Three strictly correlated electrons in a dot of 9 squares

In the continuous plane, the density ρ is constant on unit squares, listed with their lowest corners: A (0,0) 0.9, B (1,0) 0.5, C (2,0) 0.3, D (1,1) 0.4, E (2,1) 0.2, F (1,2) 0.2, G (2,2) 0.2, H (2,3) 0.2, J (3,3) 0.1. Pairs at distance d repel with w = 1/d. V is the least mean repulsion of any plan, a joint distribution of the 3 positions with density ρ.

Bounds on V are rounded outwards (lower ones down, upper ones up). Gaps come from the printed numbers.

With ∫rρ = (4.7, 3.8) and ∫r²ρ = 18.00, the mean d² of a pair is at most (18.00 − 36.53/3) ≈ 5.82, which would need a fixed centre of mass. As w is falling and convex in d², V ≥ 1.243.

A plan on cell centres becomes a continuous one, with the same distances, when all particles slide together across their cells. This one gives V ≤ 1.711:
probability | cells | d² | repulsion, rounded
0.2 | ABE | 1, 5, 2 | 1.000 + 0.447 + 0.707 = 2.154
0.2 | ABG | 1, 8, 5 | 1.000 + 0.354 + 0.447 = 1.801
0.1 | ACD | 4, 2, 2 | 0.500 + 0.707 + 0.707 = 1.914
0.2 | ACF | 4, 5, 5 | 0.500 + 0.447 + 0.447 = 1.394
0.1 | ADH | 2, 13, 5 | 0.707 + 0.277 + 0.447 = 1.431
0.1 | ADJ | 2, 18, 8 | 0.707 + 0.236 + 0.354 = 1.297
0.1 | BDH | 1, 10, 5 | 1.000 + 0.316 + 0.447 = 1.763

For a lower bound, take any plan and round each coordinate up or down at random, independently and without bias, to a mesh of spacing h. That adds a variance of h²/6 on average, so if w″ ≤ κ the repulsion rises by at most κh²/6 for each pair and axis, or κh² in all. Lowering 1/d to (3c² − d²)/(2c³) for d < c makes κ = 2/c³. Whatever the plan, each cell's weight goes equally to its corners, giving node occupations m. So for any potential u on the nodes, the rounded plan costs at least the mesh bound, Σmu + min(repulsion − Σu), minimized over all their configurations. For h = 1 and c = 2.2, with an optimal u rounded:
y = 0, x = 0, 1, 2, 3: m = 0.225, 0.35, 0.2, 0.075; u = 0.391, 0.569, 0.559, 0.381
y = 1, x = 0, 1, 2, 3: m = 0.225, 0.45, 0.35, 0.125; u = 0.477, 0.692, 0.692, 0.458
y = 2, x = 1, 2, 3: m = 0.15, 0.25, 0.1; u = 0.598, 0.589, 0.411
y = 3, x = 1, 2, 3, 4: m = 0.05, 0.15, 0.125, 0.025; u = 0.344, 0.334, 0.241, 0.089
y = 4, x = 2, 3, 4: m = 0.05, 0.075, 0.025; u = 0.137, 0.081, 0
Rounded down, Σmu is 1.5363 and the minimum is −0.2369, with particles at (1, 0), (3, 1) and (1, 3).

Finer meshes, with upper bounds from sliding plans across cells of side h (the best of which stands for V in gap/V), give
h | nodes | c | mesh bound | κh², rounded up | V ≥ | V ≤ | gap/V | time
1 | 18 | 2.2 | 1.299 | 0.188 | 1.111 | 1.711 | 40% | 0.02 s
1/2 | 53 | 1.7 | 1.442 | 0.102 | 1.340 | 1.558 | 14% | 0.05 s
1/3 | 106 | 1.6 | 1.470 | 0.055 | 1.415 | 1.532 | 7.7% | 0.2 s
1/4 | 177 | 1.5 | 1.487 | 0.038 | 1.449 | 1.523 | 4.9% | 0.8 s
1/6 | 373 | 1.5 | 1.491 | 0.017 | 1.474 | 1.518 | 2.9% | 6 s

Averages over the finest plan (uncertified):
one electron in | the others' centre | nearest neighbour
A, around (0.5, 0.5) | (2.0, 1.6) | 1.5
B, around (1.5, 0.5) | (1.5, 1.5) | 1.5
C, around (2.5, 0.5) | (1.2, 1.5) | 1.7
D, around (1.5, 1.5) | (1.8, 1.2) | 1.5
E, around (2.5, 1.5) | (0.9, 0.9) | 1.7
F, around (1.5, 2.5) | (1.5, 0.6) | 2.0
G, around (2.5, 2.5) | (1.0, 0.6) | 2.1
H, around (2.5, 3.5) | (1.3, 0.7) | 2.6
J, around (3.5, 3.5) | (1.3, 0.8) | 2.8